Is there a gap in a chain that penalizes one entangled pair state?

Each site of an infinite chain has the states |0⟩, |1⟩, |2⟩, and H = Σhᵢ, where hᵢ acts on 2 consecutive sites as P₁, the projector on
P₁: 3|02⟩ + |11⟩ + |20⟩
Bound Δ, the infimum of the positive spectrum over all finite defects and domain walls between zero-energy states.

All bounds are rounded outwards (lower ones down, upper ones up). The percentage after “at least” comes from the printed bounds, and is rounded down.

The moves conserve the count N(1) + 2N(2). Up to period 3, the repeating patterns on which no term acts are 0, 2, 01, 12, 001 and 122.

Upper bounds. H maps a finite defect in such patterns only to other shapes and positions of it, and any positive level among these is at least Δ (z is the Bloch phase per step, tried at ±1). A search of hundreds of defects for low levels gave these examples:
- …0101 1 1010…, …1010 2 0101…, …1010 02 1010… and …0101 20 0101… form a closed class, which travels in steps of 2. On it 11H = [[2,1+3z⁻¹,3,1], [1+3z,10,3,3z], [3,3,9,0], [1,3z⁻¹,0,1]]. At z = 1 there are 2 zero modes, and the next level is 7/11.
- …000 2 000… and …000 11 000… form a closed class, which travels in steps of 1. On it 11H = [[10+3z+3z⁻¹,3+z⁻¹], [3+z,1]]. At z = −1 there is 1 zero mode, and the next level is 5/11.

On 3 sites, h₁+h₂ splits the strings on which it acts into connected classes:
002 011 020 110 200 (and 1 more with this spectrum): [[9,3,3,0,0], [3,1,1,0,0], [3,1,10,3,3], [0,0,3,1,1], [0,0,3,1,1]]/11, eigenvalues 0 (×3), 8/11, 14/11
021 102 111 120 201: [[9,0,3,0,3], [0,9,3,3,0], [3,3,2,1,1], [0,3,1,1,0], [3,0,1,0,1]]/11, eigenvalues 0 (×3), 10/11, 12/11

Lower bounds. Let εₘ be the least nonzero level of m consecutive terms with open ends. Terms more than 1 apart commute, so their products are ≥ 0, and ‖h‖ ≤ 1. Squaring the block and adding its translates, as Knabe did, then gives Δ ≥ (mεₘ − 1)/(m − 1). A semidefinite program also finds a γ for which H² − γH splits into positive m-term pieces and positive distant products, so Δ ≥ γ.
m | largest matrix | εₘ ≥ | in the class of | Knabe | unknowns in the program | γ | seconds
2 | 5 | 8/11 | 002 | 5/11 | 1 | 5/11 | 0.01
3 | 15 | 0.6143 | 0002 | 0.421 | – | not run | <0.01
4 | 29 | 0.5587 | 00002 | 0.4116 | – | not run | 0.01
5 | 87 | 0.5276 | 000002 | 0.4095 | – | not run | 0.04
6 | 181 | 0.5085 | 0000002 | 0.4102 | – | not run | 0.1

A short certificate, checked exactly, is M = {h₁,h₂} + (3/11)h₁ + (3/11)h₂ ≥ 0, with h² = h. The anticommutators have total weight 1 at distance 1, as in H², and farther terms commute and have products ≥ 0. So the translates of M add up to at most H² − (5/11)H, and Δ ≥ 5/11. On each class of connected states on which a term acts, M is
002 011 020 110 200 (and 1 more with this spectrum): [[27,9,36,9,9], [9,3,12,3,3], [36,12,48,12,12], [9,3,12,3,3], [9,3,12,3,3]]/121, eigenvalues 0 (×4), 84/121
021 102 111 120 201: [[27,9,12,3,9], [9,27,12,9,3], [12,12,8,4,4], [3,9,4,3,1], [9,3,4,1,3]]/121, eigenvalues 0 (×3), 20/121, 48/121

The certificate meets the last defect's level, so Δ = 5/11 exactly. The level ε₆ exceeds Δ by at least 11%.